A moment hierarchy for spins 3/2 on a Möbius ladder with 7 rungs

All 14 sites have spin s = 3/2. H = Σ J Sᵢ·Sⱼ over 21 bonds:
J = 1 on the path 1–2–…–14, 1–8, 1–14, 2–9, 3–10, 4–11, 5–12, 6–13, 7–14
It has 2.7×10⁸ states and 28 site symmetries. Enclose its ground-state energy E₀.

Bounds, including those in the coupled state's steps, are rounded outwards (lower ones down, upper ones up). Gaps and percentages come from the printed bounds.

Luttinger–Tisza. The matrix J has det(x − J) = (x + 3)(x − 3)(x³ − 2x² − x + 1)²(x³ + 2x² − x − 1)². Its lowest eigenvalue is −3, so J + μ ⪰ 0 for μ = 3. Then H + ½Σ μSᵢ² is a sum of squares, and E₀ ≥ −½Σ μ s(s+1) = −½(14×3×3.75) ≥ −78.750. With s² instead, unentangled states have ⟨H⟩ ≥ −47.250.

Or split H into solvable pieces and their symmetry images, and add up the minima. S(A) sums the spins on the sites A:
  0.5 S₁·S(2,8,14) ≥ −0.5×(3/2)×(9/2 + 1) = −4.125 [14 images]
Pairs in several pieces get their full J: 2×0.5 = 1 on 1–2, 1–8 (and pairs equivalent by symmetry). So E₀ ≥ −14×4.125 = −57.75. Luttinger–Tisza's optimum would make 0.5 S₁·S(2,8,14) ≈ −5.6, below its minimum.

From above, couple spins of sizes a and b to c (a ⊗ b → c), step by step. In a coupled state Sᵢ acts as gᵢS(A) (projection theorem), with g = 1 at first. Joining A to B adds the energy K times the product S(A)·S(B), where K = Σ J gᵢgⱼ over the bonds between them:
  Align S(3,9) to 3: g = 1/2.
  Align S(4,10) to 3: g = 1/2.
  Align S(5,11,13) to 9/2: g = 1/3.
  Align S(6,8,14) to 9/2: g = 1/3.
  S(5,11,13) with S₁₂, 9/2 ⊗ 3/2 → 3: product (12 − 24.75 − 3.75)/2 = −8.25, K = 3×1×(1/3) = 1, energy −8.25; g scales by (24.75 − 8.25)/12 = 11/8 and −3/8.
  S(6,8,14) with S₇, 9/2 ⊗ 3/2 → 3: product (12 − 24.75 − 3.75)/2 = −8.25, K = 3×1×(1/3) = 1, energy −8.25; g scales by (24.75 − 8.25)/12 = 11/8 and −3/8.
  S₂ with S(6,7,8,14), 3/2 ⊗ 3 → 9/2: product (24.75 − 3.75 − 12)/2 = 4.5, K = 0, energy 0; g scales by (3.75 + 4.5)/24.75 = 1/3 and 2/3.
  S₁ with S(2,6,7,8,14), 3/2 ⊗ 9/2 → 3: product (12 − 3.75 − 24.75)/2 = −8.25, K = 1×(1/3) + 2×1×(11/36) = 17/18, energy −187/24; g scales by (3.75 − 8.25)/12 = −3/8 and 11/8.
  S(1,2,6,7,8,14) with S(4,10), 3 ⊗ 3 → 6: product (42 − 12 − 12)/2 = 9, K = 0, energy 0; g scales by 1/2 and 1/2.
  S(3,9) with S(5,11,12,13), 3 ⊗ 3 → 6: product (42 − 12 − 12)/2 = 9, K = 0, energy 0; g scales by 1/2 and 1/2.
  S(1,2,4,6,7,8,10,14) with S(3,5,9,11,12,13), 6 ⊗ 6 → 0: product (0 − 42 − 42)/2 = −42, K = 5×1×(11/48)×(1/4) + 3×1×(1/4)×(1/4) + 3×1×(121/576)×(11/48) + 1×(121/576)×(1/4) = 687/1024, energy < −28.1777.
So E₀ ≤ −2×8.25 − 187/24 − 28.1777 < −52.469, with S = 0.

Matrix-product states of spin 0 keeping 10, 30, 100 and 300 multiplets (8 s) certify E₀ ≤ −55.176, −55.480, −55.496 and −55.496. From below, minimize ⟨H⟩ over moments that obey ⟨O†O⟩ ≥ 0 for O in a growing span of operators, and two commutator conditions that any ground state meets. Quadratics are Sᵢ·Sⱼ, Sᵢ×Sⱼ and the symmetric traceless tensors SᵢᵃSⱼᵇ (also with i = j). Gaps are relative to the best trial energy, −55.496:
  the identity and the 14 spins, which is Luttinger–Tisza with the best μ (7 moments, <0.1 s): E₀ ≥ −78.750, gap 42%
  + quadratics on the 21 bonds (58 moments, <0.1 s): E₀ ≥ −56.209, gap 1.3%
  + quadratics on 49 pairs within distance 2 (148 moments, 0.2 s): E₀ ≥ −55.934, gap 0.79%
  + quadratics on all 91 pairs (194 moments, 0.4 s): E₀ ≥ −55.734, gap 0.43%
  + ⟨[H, Sᵢ·Sⱼ×Sₖ]⟩ = 0 (194 moments, 0.2 s): E₀ ≥ −55.728, gap 0.42%
  + ⟨[O†, [H, O]]⟩ ≥ 0 (194 moments, 0.9 s): E₀ ≥ −55.657, gap 0.29%
  + Sᵢ(Sⱼ·Sₖ) and Sᵢ·Sⱼ×Sₖ on connected sites (725 moments, 3 s): E₀ ≥ −55.527, gap 0.056%
So −3.9663 ≤ E₀/14 ≤ −3.9640. Entanglement gains at least −47.25 + 55.496 = 8.246, and the enclosure's width, 0.031, is 0.38% of that.

The quadratics gain 23.016 in reaching −55.734. That bound falls to −57.487 (8% of the gain lost) without Sᵢ·Sⱼ, falls to −67.273 (50% of the gain lost) without Sᵢ×Sⱼ and barely changes without the tensors.

Uncertified mean ⟨Sᵢ·Sⱼ⟩ in the last relaxation (trial state in brackets):
  distance 1: −2.62 (−2.62) on 14 pairs like 1–2, −2.69 (−2.69) on 7 pairs like 1–8
  distance 2: 1.97 (1.97) on 14 pairs like 1–3, 2.13 (2.13) on 14 pairs like 1–7
  distance 3: −1.87 (−1.88) on 14 pairs like 1–4, −1.97 (−1.98) on 14 pairs like 1–6
  distance 4: 1.83 (1.84) on 14 pairs like 1–5
The pieces' gap of 4.1% arises as the trial state's unrounded correlations give 0.5 S₁·S(2,8,14) ≈ −3.96 against −4.125.

With ⟨H⟩ at most the trial energy, quadratics and commutators certify that in any ground state ⟨Sᵢ·Sⱼ⟩, averaged over the 14 pairs like 1–2, is in [−2.65, −2.58], below the unentangled limit −2.25. Likewise S(S+1) ≤ 0.9, so the total spin is 0. As no loop is frustrated, Lieb–Mattis agrees.